One qubit and two modes with transverse and tilted coupling

With Pauli matrices X, Y, Z and untruncated oscillators a and b, in units of a's quantum,
H = 1.5Z + a†a + 0.5b†b + X(a + a†) + (0.8X + 0.4Z)(b + b†).
Bound the ground energy E from below, by sums of squares and by constraints on the ground state's moments.

Bounds are rounded outwards (lower ones down, upper ones up). Gaps and percentages come from the printed numbers, unless stated otherwise.

H is real. A Ritz state with up to 20 quanta gives E ≤ −3.13092447, which is S ≈ 1.63 below the uncoupled level at −1.500. Dropping the squares A†A with A = X + a and 0.5A†A with A = 1.6X + 0.8Z + b leaves −2.6 + 1.5Z, so E ≥ −4.1000, a gap of 0.59 S.

Any other squares A†A may be dropped too, if what remains acts on the qubit alone. Letting A combine a, a†, b, b† and qubit operators of the same symmetry gives −3.2661, closing 86% of that gap. Further terms in A, the best pair first, with the runners-up in brackets:
Zb and Zb†: −3.1882, 94% closed (in their place, the pair with Xa would reach about −3.1906 and that with Za −3.1918).
iYb and iYb†: −3.1433, 99% closed (in their place, the pair with Xa would reach about −3.1561 and that with iYa −3.1722).
Xa and Xa†: −3.1357, 99.5% closed (in their place, the pair with Xb would reach about −3.1404 and that with iYa −3.1404).
Xb and Xb†: −3.13111, 99.98% closed (in their place, the pair with Za would reach about −3.13323 and that with iYa −3.13488).

Pruned and rounded, such a certificate is H = R + Σ Qᵢⱼvᵢ†vⱼ, with Q positive semidefinite and given by its lower triangle:
v = (X, iY, Z, a, a†, iYb, iYb†, Zb, Zb†),
Q = [1.543; −0.75, 0.899; −0.368, −0.035, 0.637; 0.835, −0.132, 0.093, 0.963; 0.165, −0.132, −0.093, 0, 0.037; −0.256, −0.045, 0.324, −0.026, −0.04, 0.234; −0.144, 0.103, 0.064, −0.04, −0.026, 0.003, 0.036; −0.115, 0.299, −0.142, 0.032, −0.022, −0.035, −0.009, 0.188; −0.115, 0.113, 0.084, 0.022, −0.032, 0.009, 0.035, −0.003, 0.042].
Expanding reproduces H's terms with oscillators, for example:
Xa: 0.835 + 0.165 = 1
Xb: 0.299 + 0.113 + 0.324 + 0.064 = 0.8
Zb: 0.256 + 0.144 = 0.4
a†a: 0.963 + 0.037 = 1
b†b: 0.234 + 0.036 + 0.188 + 0.042 = 0.5
b: −0.045 + 0.103 − 0.142 + 0.084 = 0
iYa: 0.132 − 0.132 = 0
Za: 0.093 − 0.093 = 0
iYb: 0.115 − 0.115 = 0
b²: 0.003 − 0.003 = 0
What remains is R = −3.194, so E ≥ −3.194. This short version closes 93% of the first gap.

Allowing every A that is linear in the oscillators is the same as minimizing ⟨H⟩ over moments of degree 2 with all ⟨A†A⟩ ≥ 0, and gives −3.130976. An eigenstate also has ⟨[H, O]⟩ = 0, which that optimum violates. Of the most violated cases, these four gain most, with shares from unrounded bounds:
[H, Xb] = −0.8 + 0.4iY − 0.5Xb + 3iYb + 0.8i(Yb² + Yb†b) has the mean −0.0090. Imposed alone, it closes 17% of what is left.
[H, Zb] = −0.4 − 0.8iY − 0.5Zb − 2i(Yab + Ya†b) − 1.6i(Yb² + Yb†b) has the mean 0.016. Imposed alone, it closes 11% of what is left.
[H, iYb] = 0.4X − 0.8Z + 3Xb − 0.5iYb − 2(Zab + Za†b) + 0.8(Xb² + Xb†b) − 1.6(Zb² + Zb†b) has the mean 0.018. Imposed alone, it closes 3.1% of what is left.
[H, Xa] = −1 − Xa + 3iYa + 0.8i(Yab + Yb†a) has the mean 0.0015. Imposed alone, it closes under 1% of what is left.
A ground state has ⟨O†[H, O]⟩ ≥ 0 as well, since O cannot lower its energy. The cases that limit the fourth moments are
O = a²: ⟨2Xa†²a + 2a†²a²⟩ ≤ 0.
O = ab: ⟨0.8Xa†b†a + 0.4Za†b†a + Xa†b†b + 1.5a†b†ab⟩ ≤ 0.
O = b²: ⟨1.6Xb†²b + 0.8Zb†²b + b†²b²⟩ ≤ 0.

In the table O runs over the products whose commutator fits the degree, and ⟨Oᵢ†[H, Oⱼ]⟩ is a positive matrix.
constraints | moments | lower bound | gap/S | time
degree 2: squares | 32 | −3.130976 | 3.2e-5 | 10 ms
and [H, O] | 32 | −3.130937 | 7.7e-6 | 10 ms
and O†[H, O] | 32 | −3.130937 | 7.7e-6 | 20 ms
degree 4: squares alone | 145 | −3.130976 | 3.2e-5 | 60 ms
and O†[H, O] for O = a², ab, b² | 145 | −3.1309297 | 3.2e-6 | 60 ms
and [H, O] | 145 | −3.1309266 | 1.3e-6 | 70 ms
and O†[H, O] | 145 | −3.13092449 | 1.2e-8 | 0.1 s
Squares of degree 4 alone gain nothing, as their quartic terms cannot cancel. The solver's residuals are bounded with the ground state's ‖aᵏψ‖ ≤ 1 and ‖bᵏψ‖ ≤ 2.4ᵏ, which follow from taking those powers for O. Maximizing ⟨H⟩ under the last row's constraints gives E ≤ −3.1254 with no trial state.

With ⟨H⟩ held below the Ritz bound, the sixth row encloses these moments of the equal mixture of ground states:
moment | first row's optimum (uncertified) | proved
⟨Z⟩ | −0.561 | [−0.5612, −0.5611]
⟨Xa⟩ | −0.705 | [−0.7053, −0.7052]
⟨Xb⟩ | −1.451 | [−1.4515, −1.4514]
⟨Zb⟩ | −0.976 | [−0.9757, −0.9756]
⟨a²⟩ | 0.705 | [0.7052, 0.7053]
⟨a†a⟩ | 0.676 | [0.6759, 0.6760]
⟨b†b⟩ | 3.096 | [3.0963, 3.0965]